Weighted cluster bounds for the spinless t–V model on the frustrated diamond chain at n = 1/2

Spinless fermions move on an infinite one-dimensional lattice with sites A, B and C in each cell. Each cell's bonds, with the far end's cell offset in brackets, are of two types:
  α (sides): A–B, A–C, B–A(1), C–A(1), with t = 1, V = 1
  β (short diagonals): B–C, with t = −0.5, V = 0.5
Coordination numbers are 4 for A, and 3 for B and C.

  H = Σ_bonds [−t T_ij + V q_i q_j],

with T_ij = c†_i c_j + h.c. and q_i = n_i − ½. There are n = 1/2 fermions per site, or 3/2 per cell, and e is the ground-state energy per site. How well do clusters of 2 to 14 sites bound e from below?

Bounds are rounded outwards (lower ones down, upper ones up). Unless stated otherwise, gaps and percentages come from the printed numbers.

Single bonds. First write H as a sum of two-site operators h.
  α, 4 per cell (1 = A, 2 = B): h = −T_12 + q_1 q_2. With N = 0 to 2 fermions the lowest levels are 0.25, −1.25 and 0.25.
  β, 1 per cell (1 = B, 2 = C): h = 0.5 T_12 + 0.5 q_1 q_2. The levels are 0.125, −0.625 and 0.125.
The minima add, so e ≥ [4 × (−1.25) − 0.625]/3 = −1.8750.

Upper bounds come from trial states. Uncorrelated sites, filled at random, have energy 0. A Hartree–Fock state in a quadrupled cell (densities that differ by up to 0.57 on equivalent sites) gives e ≤ −0.7014. Matrix-product states of bond dimension 16, 40 and 100 give e ≤ −0.7064, −0.7076 and −0.7164. A gap is the distance from a lower bound to −0.7164, relative to the energy 0.7164 gained over the uncorrelated sites.

Anderson's clusters. Averaging a ground state over the lattice's symmetries keeps its energy and gives equivalent terms equal means. The equivalent sites are B ~ C. So if a cluster operator h has the same total coefficient, for each type of term, as one cell of H − μ Σ q_i, then 3e = ⟨h⟩, which is at least the lowest level λ of h over all sectors of particle number. Each bound has its own best μ, and a cluster's means refer to a mixture of the lowest states of h with the right density. The table gives the lower bound on e when each total is shared equally, and when the shares are optimized. Sites are named by position, so B1 is site B of cell 1.
row | sites | shape | bonds | largest sector | equal weights | optimized | gap | seconds
(a) | A0 B0 C0 | triangle | 2α 1β | 3 | −1.1214 | −1.1214 | 57% | <0.1
(b) | A0 B0 C0 A1 | two triangles | 4α 1β | 6 | −0.8591 | −0.8591 | 20% | <0.1
(c) | A0 B0 C0 A1 B1 | two triangles, one dangling site | 5α 1β | 10 | −0.8937 | −0.8323 | 16% | <0.1
(d) | A0 B0 C0 A1 B1 C1 | three triangles | 6α 2β | 20 | −0.8308 | −0.7821 | 9.2% | 0.1
(e) | A0 B0 C0 A1 B1 C1 A2 | four triangles | 8α 2β | 35 | −0.8078 | −0.7668 | 7.0% | 0.1
(f) | A0 B0 C0 A1 B1 C1 A2 B2 | four triangles, one dangling site | 9α 2β | 70 | −0.8195 | −0.7632 | 6.5% | 0.2
(g) | A0 B0 C0 A1 B1 C1 A2 B2 C2 | five triangles | 10α 3β | 126 | −0.7860 | −0.7513 | 4.9% | 0.4
(h) | A0 B0 C0 A1 B1 C1 A2 B2 C2 A3 | six triangles | 12α 3β | 252 | −0.7822 | −0.7455 | 4.1% | 0.4
(i) | A0 B0 C0 A1 B1 C1 A2 B2 C2 A3 B3 C3 | seven triangles | 14α 4β | 924 | −0.7764 | −0.7428 | 3.7% | 2
(j) | A0 B0 C0 A1 B1 C1 A2 B2 C2 A3 B3 C3 A4 B4 | eight triangles, one dangling site | 17α 4β | 3432 | −0.7833 | −0.7389 | 3.1% | 6
With equal weights (c), (f) and (j) each lose to some smaller cluster. Optimized, (e) with 7 sites beats every equal-weight row.

Number the sites as listed, from 1. Row (c) has bonds α 12 13 24 34 45, β 23. Its optimized weights, at μ = −0.56, round to
  h = −1.68(T_12 + T_13)/2 − 1.91(T_24 + T_34)/2 − 0.41 T_45 + 0.5 T_23 + 0.77(q_1 q_2 + q_1 q_3)/2 + 3.17(q_2 q_4 + q_3 q_4)/2 + 0.06 q_4 q_5 + 0.5 q_2 q_3 + 0.26 q_1 + 0.3 q_4 + 1.02(q_2 + q_3)/2 + 0.1 q_5.
With 0, 1, 2, … fermions the lowest levels are about 0.28, −2.20, −2.498, −2.496, −1.77, 1.96. The proved minimum gives e ≥ −2.4984/3 = −0.8328. A separate certificate, not shown, has less rounded coefficients, and its own minimum over all particle numbers gives −0.8323.

Row (d) has bonds α 12 13 24 34 45 46, β 23 56. Its optimized weights, at μ = −0.42, round to
  h = −1.04(T_12 + T_13)/2 − 1.86(T_24 + T_34)/2 − 1.1(T_45 + T_46)/2 + 0.41 T_23 + 0.09 T_56 + 0.5(q_1 q_2 + q_1 q_3)/2 + 2.22(q_2 q_4 + q_3 q_4)/2 + 1.28(q_4 q_5 + q_4 q_6)/2 + 0.08 q_2 q_3 + 0.42 q_5 q_6 + 0.22 q_1 + 0.2 q_4 + 0.68(q_2 + q_3)/2 + 0.16(q_5 + q_6)/2.
The levels are about 0.49, −2.06, −2.347, −2.344, −2.346, −1.51, 1.75. The proved minimum gives e ≥ −2.3468/3 ≥ −0.7823. A separate certificate with less rounded coefficients gives −0.7821.

Row (g) has bonds α 12 13 24 34 45 46 57 67 78 79, β 23 56 89. In its certificate, at μ = −0.46, h is the sum over rows of the coefficient times the average of the operators.
operators | equal share | mean at equal shares (uncertified) | optimized coefficient, rounded
T_ij on α bonds, total −4:
  T_12, T_13 | 1/5 | 0.54 | −0.44
  T_24, T_34 | 1/5 | 0.38 | −0.88
  T_45, T_46 | 1/5 | 0.37 | −1.3
  T_57, T_67 | 1/5 | 0.44 | −0.97
  T_78, T_79 | 1/5 | 0.48 | −0.41
T_ij on β bonds, total 0.5:
  T_23 | 1/3 | −0.07 | 0.17
  T_56 | 1/3 | −0.17 | 0.32
  T_89 | 1/3 | −0.77 | 0.01
q_i q_j on α bonds, total 4:
  q_1 q_2, q_1 q_3 | 1/5 | −0.14 | −0.03
  q_2 q_4, q_3 q_4 | 1/5 | −0.11 | 1.52
  q_4 q_5, q_4 q_6 | 1/5 | −0.11 | 0.95
  q_5 q_7, q_6 q_7 | 1/5 | −0.08 | 1.08
  q_7 q_8, q_7 q_9 | 1/5 | −0.06 | 0.48
q_i q_j on β bonds, total 0.5:
  q_2 q_3 | 1/3 | 0.04 | 0.14
  q_5 q_6 | 1/3 | 0.02 | 0.22
  q_8 q_9 | 1/3 | −0.14 | 0.14
q_i on A, total 0.46:
  q_1 | 1/3 | −0.02 | 0.07
  q_4 | 1/3 | −0.001 | 0.25
  q_7 | 1/3 | 0.03 | 0.14
q_i on B and C, total 0.92:
  q_2, q_3 | 1/3 | −0.03 | 0.38
  q_5, q_6 | 1/3 | −0.09 | 0.53
  q_8, q_9 | 1/3 | 0.11 | 0.01
The levels are about 0.43, −1.39, −2.223, −2.255, −2.248, −2.253, −2.252, −1.92, −0.72, 1.81. The proved minimum gives e ≥ −2.2554/3 = −0.7518. A separate certificate with less rounded coefficients gives −0.7513. Equal weights let ⟨T_23⟩ exceed ⟨T_89⟩ by 0.70, and the optimum brings both to about −0.27.

Reweighting (g) gains 0.0347, or 50% of its gap at equal weights. By the unrounded bounds of separate runs, reweighting only T_ij gives 47% of that gain, only q_i q_j gives 46% and only q_i gives 10%. Reweighting all but T_ij gives 53%, all but q_i q_j gives 82% and all but q_i gives 75%.

The gap 0.0349 of (g) splits among the terms of H by the difference of their uncertified means:
term | coefficient per site | mean in the bound | in the best trial state | part of the gap
T_ij on α bonds | −4/3 | 0.4328 | 0.4167 | 0.0215
T_ij on β bonds | 1/6 | −0.2651 | −0.2874 | −0.0037
q_i q_j on α bonds | 4/3 | −0.0994 | −0.0854 | 0.0187
q_i q_j on β bonds | 1/6 | 0.0157 | 0.0053 | −0.0017
These approximate parts add up to 0.0348.

Result: −0.7389 ≤ e ≤ −0.7164, a gap of 3.1%. The lower bound comes from row (j), by a separate certificate that is not shown. The best mean-field energy found, −0.7014, is too high by 0.0150 to 0.0375.